How densely can fermions fill a Landau level with some angular momenta forbidden?

Spinless fermions occupy one Landau level of the infinite plane, with magnetic length 1, and m is a pair's relative angular momentum. We bound the greatest filling ν, in particles per flux quantum, at which (a) no pair has m = 5; (b) no pair has m = 5 or 9; (c) no pair has m = 5, 7 or 9.

Ceilings on ν are rounded up, and ratios come from the printed numbers.

The guiding centres Rⱼ have a structure factor s = ⟨|Σⱼ exp(ik·Rⱼ)|²⟩/N ≥ 0, averaged over angles and without the mean density's peak. Write x = k² and [f] = ∫s f exp(−x/2) dx. A particle has on average aₘ = 2ν − 2(−1)ᵐ + [Lₘ] ≥ 0 partners of relative angular momentum m, with Laguerre's Lₘ(x). The statistics make aₘ = 0 for even m. A nonnegative function has a nonnegative moment, and adding amplitudes until only ν is left caps ν. Interval arithmetic proves each inequality for all x ≥ 0.

Those are the pair constraints. For three-fermion operators O, ⟨O†O + OO†⟩ ≥ 0 gives matrix conditions on the same unknowns. T2 is for a pair with odd m and a hole with angular momentum j about it, up to some m + j. Its diagonal is aₘ/4 + [ψ] ≥ 1, where ψ = 2(i!/(i + l)!) xˡ Lᵢ⁽ˡ⁾(x)² exp(−x/2), i = min(m, j) and l = |m − j|.

(a) a₅ = 0. Laughlin's Π(zᵢ − zⱼ)⁷ reaches ν = 1/7. Use T2 for m = 5 and j = 1, with ψ = (1/60)x⁴(5 − x)² exp(−x/2). The optimum with pair constraints alone violates it, with a₅/4 + [ψ] = 0.164.
W = 0.38L₀ + 0.21L₂ + 0.16L₄ + 0.1525L₅ + 0.09L₆ − 0.39ψ = 0.9925 − 2.3625x + 4.045x²/2 − 3.965x³/6 + 2.2725x⁴/24 − 0.6925x⁵/120 + 0.09x⁶/720 − 0.39ψ ≥ 0

x | 0.5 | 1.2 | 2 | 4 | 7 | 10 | 16.2
W | 0.234 | 0.004 | 0.065 | 0.227 | 0.067 | 2.627 | 8.993

So 0 ≤ [W] + 0.39(a₅/4 + [ψ] − 1) = 0.985 − 1.985ν, and ν ≤ 0.4963.

(b) a₅ = a₉ = 0. Laughlin's Π(zᵢ − zⱼ)¹¹ reaches ν = 1/11. Use T2 for m = 5 and j = 1, with ψ = (1/60)x⁴(5 − x)² exp(−x/2). The optimum with pair constraints alone violates it, with a₅/4 + [ψ] = 0.337.
W = 0.402L₀ + 0.216L₂ + 0.156L₄ + 0.16425L₅ + 0.08L₆ − 0.014L₈ − 0.005L₉ − 0.415ψ = 0.99925 − 2.20025x + 3.4225x²/2 − 2.6625x³/6 + 0.56725x⁴/24 + 0.76975x⁵/120 − 0.732x⁶/720 + 0.292x⁷/5040 − 0.059x⁸/40320 + 0.005x⁹/362880 − 0.415ψ ≥ 0

x | 0.5 | 1.3 | 2 | 4 | 6.8 | 10 | 16
W | 0.266 | 0.002 | 0.053 | 0.250 | 0.011 | 2.681 | 0.465

So 0 ≤ [W] + 0.415(a₅/4 + [ψ] − 1) = 0.9465 − 1.9985ν, and ν ≤ 0.4737.

(c) a₅ = a₇ = a₉ = 0. Laughlin's Π(zᵢ − zⱼ)¹¹ reaches ν = 1/11. Use T2 for m = 5 and j = 1, with ψ = (1/60)x⁴(5 − x)² exp(−x/2). The optimum with pair constraints alone violates it, with a₅/4 + [ψ] = 0.666.
W = 0.338L₀ + 0.166L₂ + 0.142L₄ + 0.1705L₅ + 0.108L₆ + 0.047L₇ + 0.018L₈ + 0.007L₉ + 0.003L₁₀ − 0.378ψ = 0.9995 − 2.9665x + 6.221x²/2 − 8.034x³/6 + 7.0315x⁴/24 − 4.4515x⁵/120 + 2.159x⁶/720 − 0.803x⁷/5040 + 0.216x⁸/40320 − 0.037x⁹/362880 + 0.003x¹⁰/3628800 − 0.378ψ ≥ 0

x | 0.5 | 0.9 | 2 | 4 | 8.3 | 15
W | 0.137 | 0.001 | 0.136 | 0.001 | 0.015 | 2.573

So 0 ≤ [W] + 0.378(a₅/4 + [ψ] − 1) = 0.723 − 1.999ν, and ν ≤ 0.3617.

Optimized ceilings on ν follow, first from the pair constraints up to a given m, and last with one group of them left out.

Constraints | (a) | (b) | (c) | Time
m ≤ 5 | 1.0001 | – | – | 0.02 s
m ≤ 7 | 0.6203 | – | – | 0.03 s
m ≤ 9 | – | 0.6154 | 0.5172 | 0.03 s
m ≤ 11 | 0.6085 | 0.5748 | 0.4066 | 0.05 s
m ≤ 15 | 0.6073 | 0.5699 | 0.3996 | 0.05 s
m ≤ 19 | 0.6057 | 0.5694 | 0.3979 | 0.07 s
pairs and T2 to 4 | 0.6057 | 0.5631 | 0.3979 | 0.1 s
pairs and T2 to 10 | 0.4177 | 0.4177 | 0.3087 | 0.2 s
pairs and T2 to 16 | 0.3910 | 0.3841 | 0.2965 | 0.8 s
m ≤ 19 without aₘ ≥ 0 | 0.6058 | 0.5694 | 0.4020 | –

So the greatest filling lies (a) between 1/7 and 0.3910, a ratio of 2.74; (b) between 1/11 and 0.3841, a ratio of 4.23; (c) between 1/11 and 0.2965, a ratio of 3.26. With pair constraints alone, the relaxations' optima begin with these uncertified amplitudes, where 0 means under 0.0005:

m | 1 | 3 | 5 | 7 | 9 | 11
(a) aₘ | 2.42 | 2.58 | 0 | 3.73 | 2.15 | 4.52
(b) aₘ | 2.75 | 1.89 | 0 | 4.09 | 0 | 4.32
(c) aₘ | 1.22 | 3.01 | 0 | 0 | 0 | 5.62